Effective mass along ∇z from the ground state's density, in a tetragonal lattice with space group P4₁

In the infinite continuum, H = −∇² + (∇²√ρ)/√ρ has ground state √ρ, where

ρ = 1 − 0.25 C₁ + 0.5 C₂
C₁ = sin x sin z − sin y cos z
C₂ = sin(x + y) cos z − sin(x − y) sin z

The coordinates are the phases of the reciprocal basis vectors, in which ∇² = ∂x² + ∂y² + 0.75∂z². For small k along ∇z the lowest band is φ|k|². Bound φ = m/m*, which is also a mean-field condensate's superfluid fraction at this density.

Bounds are rounded outwards (lower ones down, upper ones up). Percentages come from the printed numbers.

For periodic u, the state √ρ exp(iκ(z + u)) has energy κ²J, where J = ⟨ρ|∇(z + u)|²⟩ is a mean over the cell. The best u is exact to order κ², so φ = min J/0.75. Subdividing the cell proves 0.08 ≤ ρ ≤ 1.92, so φ ≥ 0.08. By Cauchy–Schwarz, any conserved current also gives a lower bound. A uniform one gives φ ≥ 1/⟨1/ρ⟩ ≥ 0.78, and straight streamlines (Leggett) the mean of each line's harmonic mean, φ ≥ 0.81. At fixed z, ρ averages to 1, so no u(z) improves on φ ≤ 1.

Any u has a residual r = ∇·ρ∇(z + u), and correcting it would lower J by exactly ⟨r (−∇·ρ∇)⁻¹ r⟩. Replacing ρ there by its extremes puts the minimum between J − R/0.08 and J − R/1.92, where R = ⟨r (−∇²)⁻¹ r⟩. These twelve waves are needed, with −∇²f = tf:

wave | t | mean square
f₁ = sin x cos z + sin y sin z | 1.75 | 1/2
f₂ = sin(x + y) sin z + sin(x − y) cos z | 2.75 | 1/2
f₃ = cos x + cos y | 1 | 1
f₄ = cos x cos 2z − cos y cos 2z | 4 | 1/2
f₅ = cos x sin 2z − cos y sin 2z | 4 | 1/2
f₆ = cos(2x + y) + cos(x − 2y) | 5 | 1
f₇ = sin x sin y cos 2z | 5 | 1/8
f₈ = cos 2x cos 2z − cos 2y cos 2z | 7 | 1/2
f₉ = cos 2x sin 2z − cos 2y sin 2z | 7 | 1/2
f₁₀ = cos(2x + y) cos 2z − cos(x − 2y) cos 2z | 8 | 1/2
f₁₁ = cos(2x − y) sin 2z − cos(x + 2y) sin 2z | 8 | 1/2
f₁₂ = sin 2x sin 2y sin 2z | 11 | 1/8

∇z·∇C₁ = 0.75 f₁ and ∇z·∇C₂ = −0.75 f₂. So u = 0 has r = −0.1875 f₁ − 0.375 f₂ and R = 0.1875²×(1/2)/1.75 + 0.375²×(1/2)/2.75 ≈ 0.03561, giving 0.406 ≤ φ ≤ 0.976, which gains nothing from below. Next vary u in f₁ and f₂.

−∇·(C₁∇f₁) = −(5/2) f₇ − (7/8) f₉
−∇·(C₂∇f₁) = −(3/8) f₄ + (3/8) f₅ − (1/2) f₆ − (7/8) f₁₀ + (7/8) f₁₁
−∇·(C₁∇f₂) = (1/4) f₃ + (5/8) f₄ − (5/8) f₅ − (3/4) f₆ + (9/8) f₁₀ − (9/8) f₁₁
−∇·(C₂∇f₂) = −(7/4) f₈ + (11/4) f₁₂

With coefficients c₁ and c₂, J = 0.75 + 0.1875 c₁ + 0.375 c₂ + 0.875 c₁² + 1.375 c₂². Near its minimum, u = −0.11 f₁ − 0.14 f₂ has J ≈ 0.7144 and
r = 0.005 f₁ + 0.01 f₂ − 0.00875 f₃ − 0.0425 f₄ + 0.0425 f₅ − 0.00125 f₆ + 0.06875 f₇ − 0.1225 f₈ + 0.0240625 f₉ − 0.0875 f₁₀ + 0.0875 f₁₁ + 0.1925 f₁₂.
Then R ≈ 0.00316 (its largest parts being 34% from f₈, 15% from f₁₀ and 15% from f₁₁), so 0.899 ≤ φ ≤ 0.951. The best u has the symmetry of ∇z·∇ρ, and all such waves up to a cutoff give:

symmetrized waves in u | J/0.75 ≤ | φ ≥ | φ ≤ | width/(1 − φ) | time
6 with t ≤ 2.75 | 0.953 | 0.903 | 0.951 | 91% | 1 ms
15 with t ≤ 5 | 0.952 | 0.910 | 0.950 | 76% | 0.9 ms
35 with t ≤ 9.75 | 0.949 | 0.935 | 0.949 | 27% | 1 ms
84 with t ≤ 16.75 | 0.9475 | 0.9451 | 0.9474 | 4.4% | 10 ms
198 with t ≤ 29 | 0.94725 | 0.94681 | 0.94723 | 0.80% | 11 ms
438 with t ≤ 51.75 | 0.947190 | 0.947126 | 0.947188 | 0.12% | 34 ms

So 1.055756 ≤ m*/m ≤ 1.055826. The table's percentages take 1 − φ as 0.052812. Second order in ρ − 1 gives 1 − 0.03561/0.75, which is provably too high, by about 10% of 1 − φ. Along ∇x, φ lies in [0.9389, 0.9395], so that direction is heavier.

Changing the modulation gives:

ρ | second order | certified φ
1 − 0.125 C₁ + 0.25 C₂ | 0.9881 | [0.9878, 0.9879]
1 + 0.5 C₂ | 0.9659 | [0.9637, 0.9638]
1 − 0.25 C₁ | 0.9866 | [0.9863, 0.9864]